When does the finite-range well (1 − r²)/r first bind in the d wave? Pointwise and averaged bounds

Take H = −∇² − g v(r) (ħ = 1, mass ½) in the continuum in three dimensions, with v(r) = (1 − r²)/r for r < 1 and v = 0 beyond. Bound states with ℓ = 2 appear at g = g₁, g₂, …. Write the radial function at zero energy as r²f, and bound g₁ by iterating from f₀ = 1. Compare the start 1 − 5r²/7, and the case of ℓ = 3.

Bounds are rounded outwards (lower ones down, upper ones up), and Temple's parameter ρ is rounded down. Errors and gaps come from the printed numbers.

Let h = Gf be the bounded solution of −h″ − 6h′/r = v f on r ≤ 1 with h′(1) = −5h(1), which joins on to the radial function 1/r³ outside. G has a positive kernel and eigenvalues 1/gⱼ, so g₁ lies between the extremes of f/Gf for any positive f (Collatz–Wielandt). Put fₙ₊₁ = Gfₙ.

v f₀ = 1/r − r
f₁ = 2/15 − r/6 + r³/24
f₀/f₁ has its minimum 1/(2/15) = 15/2 = 7.5 at r = 0, and has its maximum 1/(1/120) = 120 at r = 1. Indeed f₀ − (15/2)f₁ = 5r(4 − r²)/16 ≥ 0.
v f₁ = 2/(15r) − 1/6 − 2r/15 + 5r²/24 − r⁴/24
f₂ = 73/7200 − r/45 + r²/84 + r³/180 − 5r⁴/864 + r⁶/1584
f₁/f₂ has its minimum (2/15)/(73/7200) = 960/73 ≈ 13.151 at r = 0, and has its maximum (1/120)/(23/103950) = 3465/92 ≈ 37.663 at r = 1.
v f₂ = 73/(7200r) − 1/45 + 89r/50400 + r²/36 − 107r³/6048 − r⁴/180 + 61r⁵/9504 − r⁷/1584
f₃ = 1049/1782000 − 73r/43200 + r²/630 − 89r³/1209600 − r⁴/1296 + 107r⁵/302400 + r⁶/11880 − 61r⁷/798336 + r⁹/199584
f₂/f₃ has its minimum (73/7200)/(1049/1782000) = 36135/2098 ≈ 17.224 at r = 0, and has its maximum (23/103950)/(1513/199584000) = 44160/1513 ≈ 29.187 at r = 1. Then f₄ is found in the same way, but not written out.

G is symmetric, so aᵢ₊ⱼ = ∫₀¹ r⁶ v fᵢ fⱼ dr depends only on i + j, and each aₖ/aₖ₊₁ is a Rayleigh quotient above g₁.
a₀ = 1/6 − 1/8 = 1/24 ≈ 0.04166667
a₁ = 1/45 − 1/42 − 1/60 + 5/216 − 1/264 = 23/20790 ≈ 0.001106301, a₀/a₁ = 3465/92 ≈ 37.66304
a₂ = 73/43200 − 1/315 + 89/403200 + 1/324 − 107/60480 − 1/1980 + 61/114048 − 1/22176 = 1513/39916800 ≈ 0.00003790384, a₁/a₂ = 44160/1513 ≈ 29.18705
a₃ = 47149/33081048000 ≈ 1.425257×10⁻⁶, a₂/a₃ = 5015595/188596 ≈ 26.59439
a₄ ≈ 5.578827×10⁻⁸, a₃/a₄ ≈ 25.54761

Temple's inequality needs a number ρ ≤ g₂. Here Tr G = ∫₀¹ r v dr/5 = 2/15 ≈ 0.13333, so g₁ ≤ a₁/a₂ ≤ 29.19 gives g₂ ≥ 1/(2/15 − 1/29.19) ≥ 10, which is no use, being below g₁. Likewise Tr G² = 1/400 = 0.0025 gives g₂ ≥ 27.4. Likewise Tr G³ = 1/12375 ≈ 0.000080808 gives g₂ ≥ 29. With ρ = 29, g₁ ≥ (ρaₖ₊₁ − aₖ)/(ρaₖ₊₂ − aₖ₊₁) if the numerator is positive, and k = 2 gives about (3.42862×10⁻⁶)/(1.92603×10⁻⁷). The row for fₙ gives the extremes of fₙ₋₁/fₙ, and then Temple's lower and Rayleigh's upper bound from the unrounded moments up to a₂ₙ, each pair with its relative gap.

iterate | least ratio | greatest | gap/g₁ | Temple | Rayleigh | gap/g₁
f₁ | 7.5 | 120.0 | 457% | none | 29.2 | open
f₂ | 13.1 | 37.7 | 99.998% | 17.8 | 25.55 | 32%
f₃ | 17.2 | 29.2 | 49% | 23.4 | 24.85 | 5.9%
f₄ | 20.0 | 26.6 | 27% | 24.32 | 24.666 | 1.4%

A validated node count gives 24.6005 < g₁ < 24.6006, and g₂ ≈ 46.52. Measured from the middle of that interval, the last step divided the least ratio's error by 1.6 and Rayleigh's by 3.8. Knowing g₂ ≥ 46.5 would raise Temple's bound at f₂ to 24.27, and cut its error from 28% to 1.3%.

Starting instead from f₀ = 1 − 5r²/7:
v f₀ = 1/r − 12r/7 + 5r³/7
f₁ = 4/35 − r/6 + r³/14 − r⁵/70
f₀/f₁ has its minimum 1/(4/35) = 35/4 = 8.75 at r = 0, and has its maximum (2/7)/(1/210) = 60 at r = 1. Indeed f₀ − (35/4)f₁ = r(245 − 120r − 105r² + 21r⁴)/168 ≥ 0.
v f₁ = 4/(35r) − 1/6 − 4r/35 + 5r²/21 − 3r⁴/35 + r⁶/70
f₂ = 67/8400 − 2r/105 + r²/84 + r³/210 − 5r⁴/756 + r⁶/770 − r⁸/7280
f₁/f₂ has its minimum (4/35)/(67/8400) = 960/67 ≈ 14.328 at r = 0, and has its maximum (1/210)/(193/1351350) = 6435/193 ≈ 33.342 at r = 1.
a₀ = 1/6 − 17/56 + 19/98 − 25/588 = 17/1176 ≈ 0.01445578
a₁ = 2/105 − 1/42 − 6/245 + 5/126 + 2/245 − 188/8085 + 37/6370 − 1/1470 = 148/315315 ≈ 0.0004693719, a₀/a₁ = 36465/1184 ≈ 30.79814
a₂ = 5221/302702400 ≈ 0.00001724796, a₁/a₂ = 142080/5221 ≈ 27.21318
So a₁/a₂ gives g₁ ≤ 27.3, an error of 11% instead of 19%, and f₁/f₂ lies between 14.3 and 33.4, a gap of 78% instead of 99.998%.

For ℓ = 3, the radial function is r³f, −h″ − 8h′/r = v f with h′(1) = −7h(1), and aᵢ₊ⱼ = ∫₀¹ r⁸ v fᵢ fⱼ dr. From f₀ = 1:
v f₀ = 1/r − r
f₁ = 2/21 − r/8 + r³/30
f₀/f₁ has its minimum 1/(2/21) = 21/2 = 10.5 at r = 0, and has its maximum 1/(1/280) = 280 at r = 1. Indeed f₀ − (21/2)f₁ = 7r(15 − 4r²)/80 ≥ 0.
v f₁ = 2/(21r) − 1/8 − 2r/21 + 19r²/120 − r⁴/30
f₂ = 353/70560 − r/84 + r²/144 + r³/315 − 19r⁴/5280 + r⁶/2340
f₁/f₂ has its minimum (2/21)/(353/70560) = 6720/353 ≈ 19.037 at r = 0, and has its maximum (1/280)/(29/630630) = 9009/116 ≈ 77.664 at r = 1.
a₀ = 1/8 − 1/10 = 1/40 = 0.025
a₁ = 1/84 − 1/72 − 1/105 + 19/1320 − 1/390 = 29/90090 ≈ 0.0003219003, a₀/a₁ = 9009/116 ≈ 77.66379
a₂ = 6887/1210809600 ≈ 5.687930×10⁻⁶, a₁/a₂ = 389760/6887 ≈ 56.59358
a₃ ≈ 1.1422401×10⁻⁷, a₂/a₃ = 233572605/4690564 ≈ 49.79627
a₄ ≈ 2.4386476×10⁻⁹, a₃/a₄ ≈ 46.83908
Tr G³ = 179/11036025 ≈ 0.000016220 and g₁ ≤ a₁/a₂ ≤ 56.6 allow ρ = 45.3. That is too low for Temple's inequality at f₂, so the least value of f₁/f₂ and the quotient a₃/a₄ leave 19.0 ≤ g₁ ≤ 46.9.